Can H₁₀⁹⁺ as a pentagonal prism hold together at any size?

Nuclei 1–5 (charge 1) are at height z = 0.5a, 0.85a from the z axis, at azimuths 0°, 72°, …, 288°; nuclei 6–10 (charge 1) are at height z = −0.5a, 0.85a from the z axis, at azimuths 0°, 72°, …, 288°. They are held fixed. An electron in ℝ³, at distances r₁, …, r₁₀ from them, has H = −½Δ − 1/r₁ − … − 1/r₁₀ in atomic units. Does its ground energy E(a), plus the nuclear repulsion, ever fall below hydrogen's −0.5? If the charges are multiplied by t, below which t* does some size fall under the scaled atom's −0.5t²?

Bounds are rounded outwards (lower ones down, upper ones up), with coefficients of −1/a² rounded up and sizes after "up to" rounded down. The gap comes from the printed bounds.

The point group D₅h makes all 10 sites equivalent. The repulsion is u/a with u = 10/0.999 + 5/1 + 10/1.41 + 10/1.62 + 10/1.90, which with exact distances is between 33.5 and 33.6. So H₁₀⁹⁺ can be bound only where B = a(−0.5 − E) exceeds u.

Large a. For any vector field F, ‖∇ψ + Fψ‖² ≥ 0 shows that E is above the least value of W = potential + ½div F − ½F². Take F radial, of size Z(1 − r²/(0.49a)²), within 0.49a of each nucleus Z, and zero elsewhere. There the other charges Z′, at distances xa, attract by at most Φ/a + Gr/a², with Φ = Σ Z′/x and G = Σ Z′/(x(x − 0.49)). So W ≥ −Z²/2 − Φ/a − Gr/a² + (Z²r²/2 − 2Zr)/(0.49a)². Minimizing over r leaves −Z²/2 − Φ/a − (2 + 0.2401G/Z)²/(0.4802a²). Outside, W is harmonic, and it jumps up on leaving a sphere, so it is no lower. With exact distances and Φ and G rounded up, E is above this:
site 1: Φ = 2/0.999 + 1/1 + 2/1.41 + 2/1.62 + 2/1.90 ≈ 6.71 and G = 2/(0.999×0.509) + 1/(1×0.51) + 2/(1.41×0.924) + 2/(1.62×1.13) + 2/(1.90×1.41) ≈ 9.27, giving −0.5 − 6.71/a − 37.2/a².

Small a. E rises with a (Lieb–Simon) from the united atom's −50, so B ≤ u up to a = 33.5/49.5 ≥ 0.67. Birman–Schwinger floors carry that on. They keep one shell of Sturmians a site, and overstate the attraction by giving all later shells the next one's strength, 1/2:
E(0.67) ≥ −16.3 covers a ≤ 33.5/15.8, so up to 2.1.
From 2.1 on, the large-a formula gives B ≤ 24.5 ≤ 33.5. So no size of this H₁₀⁹⁺ is bound. It takes one step with one shell (7 ms) and one step with 2 shells (9 ms).

Charges times t, at size a/t, have t² times the energy and t³ times the repulsion, so t* = sup B/u. (Below it the cluster beats one atom and bare nuclei, though it may still break up in other ways.) The floors below use 17 shells, or where starred Neumann bracketing with a sphere around each nucleus. Between rows E rises, and a²E lies above its chord, being a minimum of functions linear in a. That gives a ceiling on B throughout the stretch from the row before. The last column, from Gaussians, is uncertified.
a | E ≥ | B ≤ | B ≤, throughout | B ≈
0.5 | −14.21 | 6.86 | 7.11 | 6.85
1 | −8.241 | 7.75 | 7.75 | 7.74
1.5 | −5.837 | 8.01 | 8.01 | 8.00
2 | −4.531 | 8.07 | 8.07 | 8.06
2.5 | −3.710 | 8.03 | 8.07 | 8.02
3 | −3.145 | 7.94 | 8.03 | 7.93
4 | −2.422 | 7.69 | 7.94 | 7.68
5 | −1.985 | 7.43 | 7.69 | 7.39
6 | −1.702 | 7.22 | 7.43 | 7.13
8 | −1.397 | 7.18 | 7.27 | 6.83
10 | −1.259 | 7.59 | 7.59 | 6.75
12 | −1.192 | 8.31 | 8.31 | 6.72
15 | −1.100* | 9.00 | 9.00 | 6.71
20 | −0.9269* | 8.54 | 9.02 | 6.71
Beyond 20, the large-a formula gives B ≤ 8.57. At a = 2 a Sturmian trial function has E ≤ −4.528, so B reaches 8.05. The ceiling 9.02 comes from 15 ≤ a ≤ 20, where B is really about 6.71, so most of the slack there is in the floors. So 8.05/33.6 ≤ t* ≤ 9.02/33.5, or t* is in [0.239, 0.270], a gap of 13% of the lower end.